TM gap above band 3 of a hexagonal photonic crystal of round rods, with plane group p31m

Light in the plane of an infinite crystal obeys −∇²E = (2πν)² εE, for the field perpendicular to the plane, where ν is 1 over the vacuum wavelength. The cell is spanned by two unit vectors 120° apart. With centres in fractional coordinates, ε = 12 in discs of radius 0.1 centred at (0, 0.4), (0.4, 0) and (0.6, 0.6); and ε = 1 elsewhere. Bound max ν₃(k) and min ν₄(k) over the Brillouin zone.

Bounds, including that on |k|, are rounded outwards (lower ones down, upper ones up). So are the percentages that bound gap/midgap, which come from the printed bounds on ν.

Wave vectors are listed in the reciprocal basis, so exp(2πi G·r) is periodic for integers G = (h, j), and |G|² = (4/3)[h² + hj + j²]. The discs fill f = 3×π×0.1²/(√3/2) ≈ 0.1088 of the cell. So ε has mean 2.197 and Fourier coefficients 11 × f F S, where F = 2J₁(x)/x at x = 2π|G| × radius, and S is the mean of exp(−2πi G·r) over the centres. These are the first few, with each entry calculated from unrounded values:

G | G² | x | F | S | coefficient
(1, 0) | 4/3 | 0.73 | 0.936 | −0.206 | −0.231
(1, 1) | 4 | 1.26 | 0.815 | −0.436 − 0.709i | −0.426 − 0.692i
(2, 0) | 16/3 | 1.45 | 0.759 | 0.539 | 0.490
(2, 1) | 28/3 | 1.92 | 0.605 | −0.064 + 0.438i | −0.046 + 0.317i
(3, 0) | 12 | 2.18 | 0.514 | 0.539 | 0.332
(2, 2) | 16 | 2.51 | 0.393 | −0.064 + 0.438i | −0.030 + 0.206i
(3, 1) | 52/3 | 2.62 | 0.357 | −0.436 − 0.709i | −0.186 − 0.303i

Write [g] for a function's matrix in the kept plane waves. Ritz's method, with [ε], gives upper bounds. By Cauchy–Schwarz, multiplication by a positive g is at least the operator that is [1/g]⁻¹ on those waves and 0 on the rest. Apply that to g = c − ε, with a constant c > 12. The omitted waves then decouple and see ε = c. So replacing [ε] by c − [1/g]⁻¹ gives lower bounds, so long as each omitted wave has |k + G|² ≥ cν².

Symmetry and time reversal leave 1/12 of the zone, a triangle with corners Γ = (0, 0), M = (1/2, 0) and K = (1/3, 1/3). There |k| ≤ 0.667, so c = (least omitted |G| − 0.667)²/0.97², rounded down, serves up to ν = 0.97. Where a coarse search puts the edges:

waves | next G² | c | ν₃ at Γ | ν₄ at M | time
13 | 16/3 | 2.86 | ≤ 0.562, no lower bound | ≤ 0.864, no lower bound | 4 ms
43 | 52/3 | 12.9 | [0.452, 0.522] | [0.664, 0.832] | 11 ms
121 | 48 | 41.6 | [0.5115, 0.5191] | [0.8080, 0.8164] | 60 ms
349 | 388/3 | 121 | [0.5173, 0.5186] | [0.8135, 0.8150] | 0.9 s

With 349 waves, the symmetry points and corners have:

k | vacuum ν² | ν₃ | ν₄
Γ | 0, 4/3 (×6) | [0.517, 0.519] | [0.908, 0.912]
M | 1/3 (×2), 1 (×2) | [0.497, 0.499] | [0.813, 0.815]
K | 4/9 (×3), 16/9 (×3) | [0.439, 0.441] | [0.815, 0.817]

The quadratic form is convex in k. So on a triangle, the top Ritz value in the centre's three lowest states is greatest at a corner, and bounds ν₃ from above. Five triangles give ν₃ ≤ 0.5243:

corners | its ν there
Γ, (1/8, 0), (1/12, 1/12) | 0.5243, 0.5164, 0.5156
(1/12, 1/12), (1/4, 0), (1/6, 1/6) | 0.5181, 0.5133, 0.5008
(1/8, 0), (1/4, 0), (1/12, 1/12) | 0.5164, 0.5102, 0.5163
(1/6, 1/6), M, K | 0.5122, 0.5237, 0.4534
(1/4, 0), M, (1/6, 1/6) | 0.5122, 0.5047, 0.5059

For ν₄, take the lower-bound form, replace it by its tangent in k at the centre, and add a large penalty, of rank three, on its own three lowest states there. The least eigenvalue is then at most ν₄², and concave in k, so it's least at a corner. Five triangles give ν₄ ≥ 0.7916:

corners | its ν there
Γ, (1/4, 0), (1/6, 1/6) | 0.8910, 0.8409, 0.8272
(1/6, 1/6), (1/3, 1/12), K | 0.8273, 0.8138, 0.7927
(1/4, 0), M, (1/6, 1/6) | 0.8405, 0.7916, 0.8272
(1/3, 1/12), (5/12, 1/6), K | 0.8087, 0.8133, 0.8029
(1/3, 1/12), M, (5/12, 1/6) | 0.8174, 0.8068, 0.8088

Now bisect the worst cell repeatedly, each half keeping its parent's bound if that is better.

triangles | max ν₃ ≤ | min ν₄ ≥ | gap/midgap ≥ | time
1 + 1 | 0.6053 | 0.7630 | 23.0% | 0.3 s
5 + 5 | 0.5243 | 0.7916 | 40.6% | 1.9 s
20 + 20 | 0.5186 | 0.8121 | 44.1% | 8.1 s
20 + 80 | 0.5186 | 0.8135 | 44.2% | 31 s

So 0.5186 < ν < 0.8135 has no TM mode. Conversely ν₃ ≥ 0.5173 at Γ and ν₄ ≤ 0.8150 at M, which encloses both edges and limits the ratio to 44.7%. Before rounding, the cutoff's uncertainty in those two levels makes up nearly all of the enclosures' combined width. Those two Ritz states hold 91% and 38% of their electric energy where ε = 12.

TE modes fill this gap: band 1 runs from 0 at Γ to above 0.577 at K and band 2 runs from below 0.533 at M to above 0.935 at Γ.

With 151 waves and other sizes:

radius | max ν₃ | min ν₄
0.085 | [0.558, 0.571] | [0.848, 0.859]
0.095 | [0.524, 0.535] | [0.821, 0.832]
0.105 | [0.496, 0.505] | [0.787, 0.799]
0.115 | [0.473, 0.480] | [0.747, 0.760]

Raising ε anywhere lowers every frequency, so 0.571 < ν < 0.747 stays free of TM modes even if each radius errs independently by up to 0.015.